Moment hierarchy for the transverse-field Ising antiferromagnet on the pendant-spin face-centred cubic lattice, J = (1, 1), h = 2.5

Spins 1/2 with Pauli matrices X, Y, Z sit on the infinite face-centred cubic lattice with one extra site hanging from every site. Its 3D cell has two sites (A, B), and A(1,0,0) is A shifted by (1,0,0) cells. Each cell's seven bonds form two symmetry classes:
class 1, J₁ = 1: A–A(1,0,0), A–A(0,1,0), A–A(0,0,1), A–A(1,−1,0), A–A(1,0,1), A–A(0,1,1) (making a connected net)
class 2, J₂ = 1: A–B (to the pendant sites, making dimers)
H = Σ J ZᵢZⱼ − h Σ Xᵢ counts each bond once, with h = 2.5. Bound the ground-state energy per site, e.

Bounds and proved ranges are rounded outwards (lower ends down, upper ends up). Gaps and percentages come from the printed numbers.

Let z₁, z₂ be the means of ⟨ZZ⟩ over each class and x(A), x(B) those of ⟨X⟩ over each letter's sites. Then e = 3z₁ + 0.5 z₂ − 1.25 x(A) − 1.25 x(B). Squares give a first bound. Products are symmetrized, so that anticommuting strings cancel, and a string outside H is bounded by ±1.
Call A site 0 and A(1,0,0), A(−1,0,0), A(0,1,0), A(0,−1,0), A(0,0,1), A(0,0,−1), A(1,−1,0), A(−1,1,0), A(1,0,1), A(−1,0,−1), A(0,1,1), A(0,−1,−1), B sites 1 to 13, with T₁ = Z₀Z₁+Z₀Z₂+Z₀Z₃+Z₀Z₄+Z₀Z₅+Z₀Z₆+Z₀Z₇+Z₀Z₈+Z₀Z₉+Z₀Z₁₀+Z₀Z₁₁+Z₀Z₁₂, T₂ = Z₀Z₁₃ and T₃ = X₀. For V = −1.71 − 0.17 T₁ + T₃,
  0 ≤ V² = 2.9241 + 0.5814 T₁ − 3.42 T₃ + 0.0289 T₁² − 0.34 T₁T₃ + T₃².
On average T₁ = 12z₁, T₃ = x(A), T₁² ≤ 96 + 48z₁, T₁T₃ = 0 and T₃² = 1, so 8.364 z₁ − 3.42 x(A) ≥ −6.6985.
Call B site 0 and A site 1, with T₁ = Z₀Z₁ and T₂ = X₀. For V = −1.08 − 0.4 T₁ + T₂,
  0 ≤ V² = 1.1664 + 0.864 T₁ − 2.16 T₂ + 0.16 T₁² − 0.8 T₁T₂ + T₂².
On average T₁ = z₂, T₂ = x(B), T₁² = 1, T₁T₂ = 0 and T₂² = 1, so 0.864 z₂ − 2.16 x(B) ≥ −2.3264.
Multiplying by 0.3587 and 0.5787 and adding gives e ≥ −3.74904 + R, with the remainder R = −0.00017 z₁ + 0.000004 z₂ − 0.02325 x(A) − 0.000008 x(B) (rounded away from zero). Since z₁ ≤ 1, z₂ ≥ −1, x(A) ≤ 1 and x(B) ≤ 1, R ≥ −0.02344. So e ≥ −3.7725.

Any state bounds e from above. These repeat a unit along the given cell vectors, perhaps with commuting or disjoint gates on top, so that interval arithmetic can evaluate them on the infinite lattice.
optimized unit | repeated by | e ≤
four unentangled spins | (1,0,0) (1,−1,1) (0,1,1) | −2.7033
four spins with 14 commuting gates exp(−iθSᶻSᶻ), one a bond, in local axes | (1,0,0) (1,−1,1) (0,1,1) | −2.7407
one 16-site cluster | (2,0,0) (1,0,2) (1,−2,0) | −2.7250
one 16-site cluster joined by two 4-site gates | (2,0,0) (1,0,2) (1,−2,0) | −2.7332

The matrix ⟨P†Q⟩ over any list of operators is positive semidefinite in every state. A ground state averaged over symmetries keeps its energy, so entries can be equated under translations and 48 point operations, and many vanish or coincide by spin symmetries and time reversal. Optimizing over the remaining entries, or moments, is a semidefinite program, whose dual certificate is verified in interval arithmetic. Lists are centred on A and B, with 1 included, and reach is the sum of an operator's sites' distances from the centre, in bonds. For example, with A, A(1,0,0), B, A(−1,0,0) as sites 0 to 3, the matrix's real part includes
P \ Q | Z₀ | Z₁ | Z₂ | Z₃ | iY₀
Z₀ | 1 | z₁ | z₂ | z₁ | x(A)
Z₁ | z₁ | 1 | ⟨Z₁Z₂⟩ | ⟨Z₁Z₃⟩ | 0
Z₂ | z₂ | ⟨Z₁Z₂⟩ | 1 | ⟨Z₁Z₂⟩ | 0
Z₃ | z₁ | ⟨Z₁Z₃⟩ | ⟨Z₁Z₂⟩ | 1 | 0
iY₀ | x(A) | 0 | 0 | 0 | 1

rung | operators added (how many at each centre) | moments | e ≥ | relative gap to −2.7407 | uncertified z₁, z₂, x(A), x(B) | seconds
1 | X, Y, Z to reach 1 (42+6); H's own bond strings to reach 1 (13+1) | 26 | −2.8951 | 5.6% | −0.21, −0.30, 0.74, 0.95 | <0.1
2 | X, Y, Z to reach 2 (204+42); H's own bond strings to reach 3 (133+13) | 220 | −2.8303 | 3.3% | −0.20, −0.29, 0.72, 0.95 | 0.5
3 | other Pauli strings on bonds to reach 1 (104+8) | 409 | −2.8083 | 2.5% | −0.18, −0.27, 0.74, 0.96 | 1
4 | X, Y, Z to reach 3 (606+204); H's own bond strings to reach 4 (229+37) | 936 | −2.7915 | 1.9% | −0.18, −0.26, 0.74, 0.96 | 16

Starting from rung 3's −2.8083, each group of operators is either dropped or extended by one shell, and the extensions' gains were used to choose rung 4:
operators | e ≥ if dropped | next reach (how many) | moments | e ≥ if extended
X, Y, Z | −2.8688 | 3 (606+204) | 810 | −2.7915
H's own bond strings | −2.8083 | 4 (229+37) | 526 | −2.8083
other Pauli strings on bonds | −2.8303 | 2 (296+8) | 646 | −2.8059
Dropping X, Y, Z costs most, 0.0605 or 89% of that rung's gap. Of the extensions that were run, that of X, Y, Z gains most, 0.0168 or 25% of that rung's gap.

Rung 4 raises the −3.7725 worked out above to −2.7915, with a separate certificate that isn't printed. So −2.7915 ≤ e ≤ −2.7407, which is 0.0374 to 0.0882 below the unentangled state's −2.7033. Minimizing and maximizing a mean under rung 3 and e ≤ −2.7407 bounds it too.
symmetry-averaged mean | rung 4, uncertified | best trial state | proved range
z₁ | −0.178 | −0.188 | −0.271 to −0.085
z₂ | −0.263 | −0.260 | −0.519 to 0.000
x(A) | 0.740 | 0.678 | not run
x(B) | 0.961 | 0.958 | ≥ 0.830
ZZ on A–A(1,1,1) (2 steps) | 0.246 | not run | −0.013 to 0.737
ZZ on A–B(1,0,0) (2 steps) | 0.063 | not run | −0.023 to 0.156
ZZ on A–B(1,1,1) (3 steps) | −0.089 | not run | −0.393 to 0.086
ZZ on A–B(1,1,0) (3 steps) | −0.016 | not run | not run

At other values of h, rung 3 and a state with commuting gates, its repeating unit and angles chosen afresh for each row, give these bounds, beside the rung's uncertified means:
h | e ≥ | e ≤ | relative gap | z₁ | z₂ | x(A) | x(B) | ZZ on A–A(1,1,1)
1 | −1.7684 | −1.7618 | 0.37% | −0.31 | −0.68 | 0.26 | 0.72 | 0.47
1.5 | −2.0524 | −2.0309 | 1.1% | −0.28 | −0.50 | 0.43 | 0.86 | 0.41
2 | −2.4042 | −2.3591 | 1.9% | −0.23 | −0.36 | 0.60 | 0.93 | 0.33
3 | −3.2482 | −3.1851 | 2.0% | −0.14 | −0.20 | 0.83 | 0.98 | 0.17
3.5 | −3.7094 | −3.6671 | 1.2% | −0.12 | −0.16 | 0.89 | 0.99 | 0.12
4.5 | −4.6623 | −4.6400 | 0.48% | −0.09 | −0.12 | 0.94 | 0.99 | 0.06